Three strictly correlated electrons in a dot of 16 squares

In the continuous plane, the density ρ is constant on unit squares, listed with their lowest corners: A (2,0) 0.1, B (0,1) 0.1, C (1,1) 0.1, D (2,1) 0.15, E (3,1) 0.1, F (4,1) 0.1, G (5,1) 0.1, H (6,1) 0.1, J (1,2) 0.2, K (2,2) 0.3, L (3,2) 0.2, M (4,2) 0.1, P (6,2) 0.1, Q (2,3) 0.8, R (3,3) 0.3, Y (4,3) 0.15. Pairs at distance d repel with w = 1/d. V is the least mean repulsion of any plan, a joint distribution of the 3 positions with density ρ.

Bounds on V are rounded outwards (lower ones down, upper ones up). Gaps come from the printed numbers.

With ∫rρ = (9.4, 7.8) and ∫r²ρ = 58.2000, the mean d² of a pair is at most (58.2000 − 149.2/3) ≈ 8.4667, which would need a fixed centre of mass. As w is falling and convex in d², V ≥ 1.031.

A plan on cell centres becomes a continuous one, with the same distances, when all particles slide together across their cells. This one gives V ≤ 1.438:
probability | cells | d² | repulsion, rounded
0.05 | ALQ | 5, 9, 2 | 0.4472 + 0.3333 + 0.7071 = 1.4876
0.05 | AQR | 9, 10, 1 | 0.3333 + 0.3162 + 1.0000 = 1.6495
0.1 | BLQ | 10, 8, 2 | 0.3162 + 0.3536 + 0.7071 = 1.3769
0.05 | CLQ | 5, 5, 2 | 0.4472 + 0.4472 + 0.7071 = 1.6015
0.05 | CMQ | 10, 5, 5 | 0.3162 + 0.4472 + 0.4472 = 1.2106
0.15 | DQY | 4, 8, 4 | 0.5000 + 0.3536 + 0.5000 = 1.3536
0.05 | EJQ | 5, 5, 2 | 0.4472 + 0.4472 + 0.7071 = 1.6015
0.05 | EQR | 5, 4, 1 | 0.4472 + 0.5000 + 1.0000 = 1.9472
0.1 | FJQ | 10, 8, 2 | 0.3162 + 0.3536 + 0.7071 = 1.3769
0.1 | GKQ | 10, 13, 1 | 0.3162 + 0.2774 + 1.0000 = 1.5936
0.1 | HKR | 17, 13, 2 | 0.2425 + 0.2774 + 0.7071 = 1.2270
0.05 | JMQ | 9, 2, 5 | 0.3333 + 0.7071 + 0.4472 = 1.4876
0.1 | KPR | 16, 2, 10 | 0.2500 + 0.7071 + 0.3162 = 1.2733

For a lower bound, take any plan and round each coordinate up or down at random, independently and without bias, to a mesh of spacing h. That adds a variance of h²/6 on average, so if w″ ≤ κ the repulsion rises by at most κh²/6 for each pair and axis, or κh² in all. Lowering 1/d to (3c² − d²)/(2c³) for d < c makes κ = 2/c³. Whatever the plan, each cell's weight goes equally to its corners, giving node occupations m. So for any potential u on the nodes, the rounded plan costs at least the mesh bound, Σmu + min(repulsion − Σu), minimized over all their configurations. For h = 1 and c = 2.4, with an optimal u rounded:
y = 0, x = 2, 3: m = 0.025, 0.025; u = 0.185, 0.219
y = 1, x = 0, 1, 2, 3, 4, 5, 6, 7: m = 0.025, 0.05, 0.0875, 0.0875, 0.05, 0.05, 0.05, 0.025; u = 0.107, 0.257, 0.377, 0.45, 0.377, 0.229, 0.1, 0
y = 2, x = 0, 1, 2, 3, 4, 5, 6, 7: m = 0.025, 0.1, 0.1875, 0.1875, 0.125, 0.075, 0.075, 0.05; u = 0.185, 0.351, 0.577, 0.669, 0.548, 0.322, 0.158, 0.037
y = 3, x = 1, 2, 3, 4, 5, 6, 7: m = 0.05, 0.325, 0.4, 0.1875, 0.0625, 0.025, 0.025; u = 0.395, 0.614, 0.696, 0.586, 0.368, 0.157, 0.033
y = 4, x = 2, 3, 4, 5: m = 0.2, 0.275, 0.1125, 0.0375; u = 0.488, 0.552, 0.461, 0.26
Rounded down, Σmu is 1.4593 and the minimum is −0.3213, with particles at (3, 2), (7, 2) and (2, 3).

Finer meshes, with upper bounds from sliding plans across cells of side h (the best of which stands for V in gap/V), give
h | nodes | c | mesh bound | κh², rounded up | V ≥ | V ≤ | gap/V | time
1 | 29 | 2.4 | 1.138 | 0.145 | 0.993 | 1.438 | 34% | 0.02 s
1/2 | 89 | 1.9 | 1.237 | 0.073 | 1.164 | 1.323 | 12% | 0.09 s
1/3 | 181 | 1.8 | 1.257 | 0.039 | 1.218 | 1.308 | 6.9% | 0.6 s
1/4 | 305 | 1.7 | 1.271 | 0.026 | 1.245 | 1.302 | 4.4% | 3 s

Averages over the finest plan (uncertified):
one electron in | the others' centre | nearest neighbour
A, around (2.5, 0.5) | (3.0, 3.3) | 2.6
B, around (0.5, 1.5) | (3.2, 2.9) | 2.8
C, around (1.5, 1.5) | (3.4, 3.2) | 2.2
D, around (2.5, 1.5) | (3.4, 3.4) | 2.0
E, around (3.5, 1.5) | (2.8, 3.4) | 2.1
F, around (4.5, 1.5) | (2.4, 3.0) | 2.4
G, around (5.5, 1.5) | (2.6, 3.1) | 3.2
H, around (6.5, 1.5) | (2.6, 3.1) | 3.7
J, around (1.5, 2.5) | (3.9, 2.6) | 1.8
K, around (2.5, 2.5) | (4.0, 2.7) | 1.6
L, around (3.5, 2.5) | (2.3, 2.5) | 1.7
M, around (4.5, 2.5) | (2.1, 2.7) | 2.1
P, around (6.5, 2.5) | (2.6, 2.9) | 3.7
Q, around (2.5, 3.5) | (3.4, 2.2) | 1.7
R, around (3.5, 3.5) | (3.0, 2.1) | 1.6
Y, around (4.5, 3.5) | (2.3, 2.3) | 2.1